Cutting a C₂₄H₁₈ anion with four hexagons into fragments: lower bounds in the extended Hubbard model

The neutral parent is C₂₄H₁₈, with the SMILES C(=Cc1ccccc1-c1cccc2ccccc12)c1ccccc1. Its 24 carbons, numbered in that order, have one π orbital each, and the 27 bonds are 1–2–…–18, 19–20–21–22–23–24, 1–19, 3–8, 9–18, 13–18 and 19–24. The Hamiltonian is H = −t Σ hᵢⱼ + U Σ nᵢ↑nᵢ↓ + V Σ (nᵢ − 1)(nⱼ − 1), where hᵢⱼ = Σσ (c†ᵢσ cⱼσ + h.c.) hops along a bond. Here t = 1, U = 3 and V = 1 on the bonds, so energies are in units of t.

We bound E₀, the lowest energy of this finite lattice model with 25 π electrons, using interacting pieces of at most six atoms.

Bounds are rounded outwards (lower ones down, upper ones up, after a tiny safety margin that can shift even round values). Gaps and percentages come from the printed numbers.

From above, the best determinant found gives −18.097 and a matrix-product state of bond dimension 300 gives E₀ ≤ −19.973, with a hopping energy of −30.8. For a lower bound, put xᵢ = nᵢ − 1 and qᵢ = xᵢ²/2. Since Σxᵢ = 1, the on-site terms equal 3Σqᵢ + 1.5, and any multiple μ(Σxᵢ − 1) can be subtracted. If H is cut into pieces, E₀ is at least the sum of their lowest eigenvalues, each taken over all electron numbers N and spins S (Anderson's bound).

Start with the bonds. Each term is shared equally among those of the 27 pieces that contain it. Here μ = 3, which leaves a constant of 4.5. Like pieces share a row.

piece | how many | N, S | energy ≥
−h₁₂ + (3/2)(q₁ + q₂) − (3/2)(x₁ + x₂) + x₁x₂ | 13 | 2, 0 | −1.766
−h₁,₁₉ + (3/2)q₁ + q₁₉ − (3/2)x₁ − x₁₉ + x₁x₁₉ | 10 | 2, 0 | −1.934
−h₃₈ + q₃ + q₈ − (x₃ + x₈) + x₃x₈ | 4 | 2, 0 | −2.001

So E₀ ≥ 4.5 − 13×1.766 − 10×1.934 − 4×2.001 = −45.802. The pieces' ground states disagree: ⟨q₁⟩ is 0.219 in {1, 2} but 0.248 in {1, 19} (the symmetry-averaged trial state has 0.184). Moving a little of a term to the piece where it contributes the higher energy raises the sum.

The next table tunes the shares, then adds a free-electron piece that spans the whole graph (its minimum is −Σ|one-electron levels|), and then lets overlapping pieces trade terms Sᵢ·Sⱼ, xᵢxⱼ and longer hops that cancel in the sum. Each entry has its own tuned μ. A linking piece is a bond that those rings miss, with its neighbours if that makes at most six.

pieces | how many | atoms in each | equal | tuned | free piece | trades | gap/hopping energy | seconds
bonds | 27 | 2 | −45.77 | −45.39 | −28.49 | −28.49 | 28% | 7.0
stars (an atom and its neighbours) | 24 | 3–4 | −26.72 | −24.23 | −23.95 | −23.49 | 11% | 11
connected triples | 36 | 3 | −29.48 | −27.18 | −24.87 | −24.35 | 14% | 15
hexagons with linking pieces | 8 | 4–6 | −24.38 | −22.74 | −22.25 | −21.68 | 5.5% | 33
connected sets of four | 55 | 4 | −29.99 | −23.62 | −23.40 | −22.26 | 7.4% | 90
bonds with all their neighbours | 27 | 4–6 | −26.95 | −23.37 | −23.17 | −21.70 | 5.6% | 74

For the hexagons with linking pieces, the three steps remove 37%, 11% and 13% of the equal shares' gap.

Here is a whole certificate on the hexagons with linking pieces, with the shares from the column “tuned” rounded. Here μ = 0.9, which leaves a constant of 2.4. A piece's slack is its mean in the trial state less its bound.

piece | copies | N, S | energy ≥ | slack
−0.2h₁₂ − 0.8h₂₃ − 0.5(h₃₄ + h₃₈) + 0.3q₁ + 1.6q₂ + 2.2q₃ + 0.2q₄ + 0.1q₈ − 0.2x₁ − 0.4x₂ − 0.3x₃ + 0.3x₁x₂ + 0.7x₂x₃ + 0.5x₃x₄ + 0.4x₃x₈ | 1 | 4, 0 | −1.850 | 0.318
−0.6h₁₂ − 0.2(h₁,₁₉ + h₂₃) + 1.2(q₁ + q₂) + 0.2q₃ + 0.1q₁₉ − 0.3(x₁ + x₂) − 0.1(x₃ + x₁₉) + 0.3(x₁x₂ + x₁x₁₉ + x₂x₃) | 1 | 5, 1/2 | −1.058 | 0.182
−0.2h₁₂ − 0.8h₁,₁₉ − 0.5(h₁₉,₂₀ + h₁₉,₂₄) + 1.5q₁ + 0.2q₂ + 2.2q₁₉ + 0.3(q₂₀ + q₂₄) − 0.4x₁ − 0.2(x₂ + x₁₉) + 0.4(x₁x₂ + x₁₉x₂₀ + x₁₉x₂₄) + 0.7x₁x₁₉ | 1 | 5, 1/2 | −1.822 | 0.279
−0.5h₃₄ − 0.2h₃₈ − (h₄₅ + h₅₆ + h₆₇) − 0.6h₇₈ + 0.6q₃ + 2.8q₄ + 3(q₅ + q₆) + 2.7q₇ + 0.8q₈ − 0.5(x₃ + x₈) − 0.9(x₄ + x₅ + x₆) − 0.8x₇ + 0.5x₃x₄ + 0.3x₃x₈ + x₄x₅ + x₅x₆ + x₆x₇ + 0.6x₇x₈ | 1 | 7, 1/2 | −3.957 | 0.251
−0.3h₃₈ − 0.4h₇₈ − h₈₉ − 0.6h₉,₁₀ − 0.9h₉,₁₈ + 0.3q₇ + 2.1q₈ + 2.5q₉ + 0.1q₁₀ + 0.4q₁₈ − 0.1(x₇ + x₁₀) − 0.4x₈ − 0.5x₉ + 0.3x₃x₈ + 0.4x₇x₈ + x₈x₉ + 0.5x₉x₁₀ + 0.6x₉x₁₈ | 1 | 6, 0 | −3.079 | 0.620
−0.4(h₉,₁₀ + h₁₃,₁₈) − 0.1h₉,₁₈ − (h₁₀,₁₁ + h₁₁,₁₂ + h₁₂,₁₃) + 0.5q₉ + 2.9q₁₀ + 3(q₁₁ + q₁₂) + 1.5q₁₃ + 0.7q₁₈ − 0.4x₉ − 0.8x₁₀ − 0.9(x₁₁ + x₁₂) − 0.3x₁₃ − 0.2x₁₈ + 0.5x₉x₁₀ + 0.4(x₉x₁₈ + x₁₃x₁₈) + x₁₀x₁₁ + x₁₁x₁₂ + x₁₂x₁₃ | 1 | 7, 1/2 | −3.714 | 0.568
−(h₁₃,₁₄ + h₁₄,₁₅ + h₁₅,₁₆ + h₁₆,₁₇ + h₁₇,₁₈) − 0.6h₁₃,₁₈ + 1.5q₁₃ + 3(q₁₄ + q₁₅ + q₁₆ + q₁₇) + 1.9q₁₈ − 0.6x₁₃ − 0.9(x₁₄ + x₁₅ + x₁₆ + x₁₇) − 0.7x₁₈ + x₁₃x₁₄ + x₁₄x₁₅ + x₁₅x₁₆ + x₁₆x₁₇ + x₁₇x₁₈ + 0.6x₁₃x₁₈ | 1 | 6, 0 | −5.328 | 0.600
−0.5(h₁₉,₂₀ + h₁₉,₂₄) − (h₂₀,₂₁ + h₂₁,₂₂ + h₂₂,₂₃ + h₂₃,₂₄) + 0.7q₁₉ + 2.7(q₂₀ + q₂₄) + 3(q₂₁ + q₂₂ + q₂₃) − 0.6x₁₉ − 0.9(x₂₀ + x₂₁ + x₂₂ + x₂₃ + x₂₄) + 0.6(x₁₉x₂₀ + x₁₉x₂₄) + x₂₀x₂₁ + x₂₁x₂₂ + x₂₂x₂₃ + x₂₃x₂₄ | 1 | 6, 0 | −4.514 | 0.129

So E₀ ≥ 2.4 − 1.850 − 1.058 − 1.822 − 3.957 − 3.079 − 3.714 − 5.328 − 4.514 = −22.922. The slacks add up to 2.947, which is this certificate's gap up to rounding, and 21% of that lies in the piece on {3, 7, 8, 9, 10, 18}. The best entry in the table of all the cuts gives −21.68 ≤ E₀ ≤ −19.973.